Ising model on the lattice of corner-sharing octahedra, with J₁, Y and h

The infinite lattice of corner-sharing octahedra consists of the integer points (x, y, z) with exactly one odd coordinate, with metric R² = x² + y² + z². Each site has a spin σ = ±1, and H = Σ J σᵢσⱼ + Σ Y σᵢσⱼσₖσₗ − Σ h σᵢ, counting each pair once, with couplings labelled by symmetry class. Y acts on every image of the tetrahedron (−1,0,0), (1,0,0), (0,1,0), (0,0,1) (4 per site).

class | R² | example | pairs per site
1 | 2 | (1,0,0) to (0,1,0) | 4

Bound the ground-state energy per site, E₀, for (J₁, Y, h) = (4, 1, 36), (4, −1, 2) and (4, 1, 1).

With spatial averages M = ⟨σ⟩, C = ⟨σᵢσⱼ⟩ and U = ⟨σᵢσⱼσₖσₗ⟩, the energy per site is E = 4J₁C₁ + 4YU − hM. An inequality that holds in every state of a small cluster can be averaged over all the cluster's symmetry images. That makes it a linear constraint on these moments in any configuration, periodic or not. Below, a, b, c, … are the values on a cluster's sites, in order, and brackets give the classes of their pairs. Each step adds a constraint that the last optimum violates, and minimizes E again. The steps were picked from a wider search, with the final certificate known.

For (4, 1, 36), E = −36M + 16C₁ + 4U. Term by term, E ≥ −56 at the moments (M, C₁, U) = (1, −1, −1).
On the pair a (1,0,0), b (0,1,0) [in class 1], L₁ = ⟨(1−a)(1−b)⟩ = 1 − 2M + C₁ ≥ 0. It was −2 at the last optimum; now linear programming gives E ≥ −24 at (1, 1, −1).
On the tetrahedron a (−1,0,0), b (1,0,0), c (0,1,0), d (0,0,1), add these lines, whose means follow the arrows:
  −(ac + ad + bc + bd) → −4C₁
  2abcd → 2U
Over 2⁴ states the least sum is −2, so L₂ = 1 − 2C₁ + U ≥ 0. It was −2; now E ≥ −22 at (1/2, 0, −1).
On a (0,−1,0), b (−1,0,0), c (1,0,0), d (0,1,0), e (0,0,1), add:
  ab + ac + bd + cd → 4C₁
  2(abce + abde + acde + bcde) → 8U
Over 2⁵ states the least sum is −4, so L₃ = 1 + C₁ + 2U ≥ 0. It was −1; now E ≥ −104/5 at (3/5, 1/5, −3/5).
On the regular octahedron a (0,0,−1), b (0,−1,0), c (−1,0,0), d (1,0,0), e (0,1,0), f (0,0,1), add:
  abcd + abce + abcf + abde + abdf + acde + acef + adef + bcdf + bcef + bdef + cdef → 12U
Over 2⁶ states the least sum is −4, so L₄ = 1 + 3U ≥ 0. It was −4/5; now E ≥ −20 at (2/3, 1/3, −1/3).
The certificate is E + 20 = 18L₁ + L₂ + L₄, in which no term is negative. From above, a search of periodic cells suggests σ = −1 only at (0,1,0), with periods (2,2,0), (2,0,2), (0,2,2) (6-site cell). Per cell 8 of 24 pairs are antiparallel, which matches the optimum, so E₀ = −20.
Relative to the ordering energy (a uniformly random configuration’s energy minus this one’s), 20, the gap went 180%, 20%, 10%, 4.0%, 0, and dropping one constraint reopens it to 160% (L₁), 6.7% (L₂) or 4.0% (L₄). For general couplings the multipliers are h/2 on L₁, (h − 8J₁)/4 on L₂ and (8J₁ + 16Y − h)/12 on L₄. Varying h alone, the proof holds for 32 ≤ h ≤ 48. Below 32 the structure is beaten by σ = −1 only where x ≡ 1 mod 2 (3-site cell), with moments (1/3, −1/3, −1/3). Above 48 it is beaten by σ = +1 everywhere, with moments (1, 1, 1).

For (4, −1, 2), E = −2M + 16C₁ − 4U. With L₁ to L₄, E ≥ −20 at (0, −1, 1).
On (1,0,0), (0,1,0), (0,0,1) [all pairs in class 1], ⟨(a+b+c)²⟩ = 3 + 6C₁ ≥ 1, as the sum is odd, so L₅ = 1 + 3C₁ ≥ 0. It was −2; now E ≥ −10 at (1/3, −1/3, 1).
On the sites of L₂, add:
  −2(a + b + c + d) → −8M
  2cd + ac + ad + bc + bd → 6C₁
  −2abcd → −2U
Over 2⁴ states the least sum is −4, so L₆ = 2 − 4M + 3C₁ − U ≥ 0. It was −4/3; now E ≥ −28/3 at (0, −1/3, 1).
On the sites of L₃, add:
  ab + ac + bd + cd → 4C₁
  −2(abce + abde + acde + bcde) → −8U
Over 2⁵ states the least sum is −4, so L₇ = 1 + C₁ − 2U ≥ 0. It was −4/3; now E ≥ −7 at (1/6, −1/3, 1/3).
On the sites of L₃, add:
  −4(a + b + c + d) − 8e → −24M
  4(ae + be + ce + de) + ab + ac + bd + cd → 20C₁
  −2(abce + abde + acde + bcde) → −8U
Over 2⁵ states the least sum is −12, so L₈ = 3 − 6M + 5C₁ − 2U ≥ 0. It was −1/3; now E ≥ −62/9 at (1/9, −1/3, 1/3).
On the sites of L₄, add:
  −4(a + b + c + d + e + f) → −24M
  2(ab + ac + ad + ae + bc + bd + bf + ce + cf + de + df + ef) → 24C₁
  −(abcd + abce + abcf + abde + abdf + acde + acef + adef + bcdf + bcef + bdef + cdef) → −12U
Over 2⁶ states the least sum is −12, so L₉ = 1 − 2M + 2C₁ − U ≥ 0. It was −2/9; now E ≥ −20/3 at (0, −1/3, 1/3).
The certificate is E + 20/3 = (25/6)L₅ + (3/2)L₇ + L₉. Take σ = −1 only at (1,0,0), (0,1,0), (1,0,2), with periods (2,2,0), (2,0,2), (0,2,2) (6-site cell). Per cell 16 of 24 pairs are antiparallel, which matches the optimum, so E₀ = −20/3.
Relative to the ordering energy, 20/3, the gap went 200%, 50%, 40%, 5.0%, 3.3%, 0, and dropping one constraint reopens it to 125% (L₅), 30% (L₇) or 3.3% (L₉). The simpler choice of σ = −1 only where x ≡ 1 mod 2 (3-site cell) has moments (1/3, −1/3, −1/3), so the certificate's nonzero term is L₇ = 4/3, and it lies (3/2)·(4/3) = 2 above the lower bound.

For (4, 1, 1), E = −M + 16C₁ + 4U. With L₁ to L₉, E ≥ −7 at (1/3, −1/3, −1/3).
The certificate is E + 7 = (1/2)L₁ + 2L₃ + (9/2)L₅. Take σ = −1 only where x ≡ 1 mod 2 (3-site cell). Per cell 8 of 12 pairs are antiparallel, which matches the optimum, so E₀ = −7.
Relative to the ordering energy, 7, dropping one constraint reopens the gap to 121% (L₅). Dropping just L₁ or L₃ costs nothing. For general couplings the multipliers are h/2 on L₁, 2Y on L₃ and (8J₁ − 4Y − h)/6 on L₅. Varying h alone, the proof holds for 0 ≤ h ≤ 28.

The searches whose results were kept took 1 s.